Is Seidl's plan optimal for three electrons with a softened Coulomb repulsion?

On a continuous line, the unit cells from x = 0 to 7 have constant densities ρ = A 0.1, B 0.3, C 0.7, D 0.8, E 0.7, F 0.3, G 0.1. Pairs at distance d repel with w = 1/√(d² + 6.25). V is the least mean repulsion of any plan, a joint distribution of the 3 positions with density ρ.

Bounds on V are rounded outwards (lower ones down, upper ones up), and percentages come from the printed numbers. Numbers after “at least” are rounded down, and those after “within” up, as is the constant κ.

With ∫xρ = 10.5 and ∫x²ρ = 42.60, the mean d² of a pair is at most (42.60 − 110.25/3) = 5.85, which would need a fixed centre of mass. As w is falling and convex in d², V ≥ 0.862.

The running totals of ρ are 0.1, 0.4, 1.1, 1.9, 2.6, 2.9, 3. Seidl's plan puts particles where they reach t, t + 1 and t + 2, for t uniform in (0, 1), moving linearly through
t | positions | repulsion, at the unrounded positions
0 | 0, 2.86, 4.14 | 0.826
0.1 | 1, 3, 4.29 | 0.910
0.4 | 2, 3.38, 4.71 | 0.974
0.6 | 2.29, 3.63, 5 | 0.974
0.9 | 2.71, 4, 6 | 0.910
1 | 2.86, 4.14, 7 | 0.826
Integrating over t gives V ≤ 0.9332916. The plan would be optimal if w were convex in d, but w is concave below d ≈ 1.77. The tangent at d = 3.19 stays under w down to 0, and using it on that stretch makes w convex and gives V ≥ 0.9034793. The two differ because neighbours come within 1.29.

A plan on cell centres becomes a continuous one, with the same distances, when all particles slide together across their cells. This one gives V ≤ 0.9368:
probability | cells | d | repulsion, rounded
0.1 | ADE | 3, 4, 1 | 0.25607 + 0.21200 + 0.37139 = 0.83946
0.3 | BDE | 2, 3, 1 | 0.31235 + 0.25607 + 0.37139 = 0.93981
0.1 | CCE | 0, 2, 2 | 0.40000 + 0.31235 + 0.31235 = 1.02470
0.3 | CDF | 1, 3, 2 | 0.37139 + 0.25607 + 0.31235 = 0.93981
0.1 | CDG | 1, 4, 3 | 0.37139 + 0.21200 + 0.25607 = 0.83946
0.1 | CEE | 2, 2, 0 | 0.31235 + 0.31235 + 0.40000 = 1.02470

For a lower bound, take any plan and round each coordinate up or down at random, independently and without bias, to a mesh of spacing h. That adds a variance of h²/6 on average, so if w″ ≤ κ the repulsion rises by at most κh²/6 for each pair, or κh²/2 in all. Here w″ peaks at d² = 9.375, and κ = 0.013 suffices. Whatever the plan, each cell's weight goes equally to its ends, giving node occupations m. So for any potential u on the nodes, the rounded plan costs at least the mesh bound, Σmu + min(repulsion − Σu), minimized over all their configurations. For h = 1, with an optimal u rounded:
x = 0, 1, 2, 3, 4, 5, 6, 7: m = 0.05, 0.2, 0.5, 0.75, 0.75, 0.5, 0.2, 0.05; u = 0, 0.0881, 0.2007, 0.2774, 0.2774, 0.1925, 0.0881, 0
Rounded down, Σmu is 0.64794 and the minimum is 0.26919, with particles at 2, 4 and 4.

Finer meshes, with upper bounds from sliding plans across cells of side h (the best of which stands for V in gap/V), give
h | nodes | mesh bound | κh²/2, rounded up | V ≥ | V ≤ | gap/V | time
1 | 8 | 0.9171 | 0.0065 | 0.9106 | 0.9368 | 2.8% | 0.01 s
1/2 | 15 | 0.9235 | 0.0017 | 0.9218 | 0.9287 | 0.75% | 0.01 s
1/4 | 29 | 0.92538 | 0.00041 | 0.92497 | 0.92665 | 0.18% | 0.02 s
1/8 | 57 | 0.92586 | 0.00011 | 0.92575 | 0.92617 | 0.045% | 0.05 s
1/16 | 113 | 0.925975 | 0.000026 | 0.925949 | 0.926053 | 0.011% | 0.2 s
1/32 | 225 | 0.9260056 | 0.0000064 | 0.9259992 | 0.9260245 | 0.0027% | 1 s

In the finest mesh plan, particles can coincide, and the centre of mass has variance 0.13, against 0.32 in Seidl's. A particle's mean distance to its nearest neighbour, by its cell, is (uncertified)
cell | A | B | C | D | E | F | G
Seidl's plan | 2.43 | 1.69 | 1.32 | 1.32 | 1.32 | 1.69 | 2.43
mesh plan | 3.02 | 2.43 | 0.75 | 0.86 | 0.75 | 2.43 | 3.02

The best of these bounds are 0.9259992 ≤ V ≤ 0.9260245, so Seidl's plan is too high by at least 0.78%. Changing the range in w = 1/√(d² + s), and taking the better of the mesh h = 1/16 and the bounds from Seidl's plan:
s | V ≥ | V ≤ | Seidl's plan | which is
1 | 1.4193 | 1.4194 | 1.4194 | optimal, as the tangent at d = 1.28 leaves w unchanged at all its distances
2.25 | 1.23029 | 1.23046 | 1.23046 | within 0.014%, but not proved optimal
16 | 0.65728 | 0.65733 | 0.66373 | too high by at least 0.97%
56.25 | 0.38221 | 0.38223 | 0.38420 | too high by at least 0.51%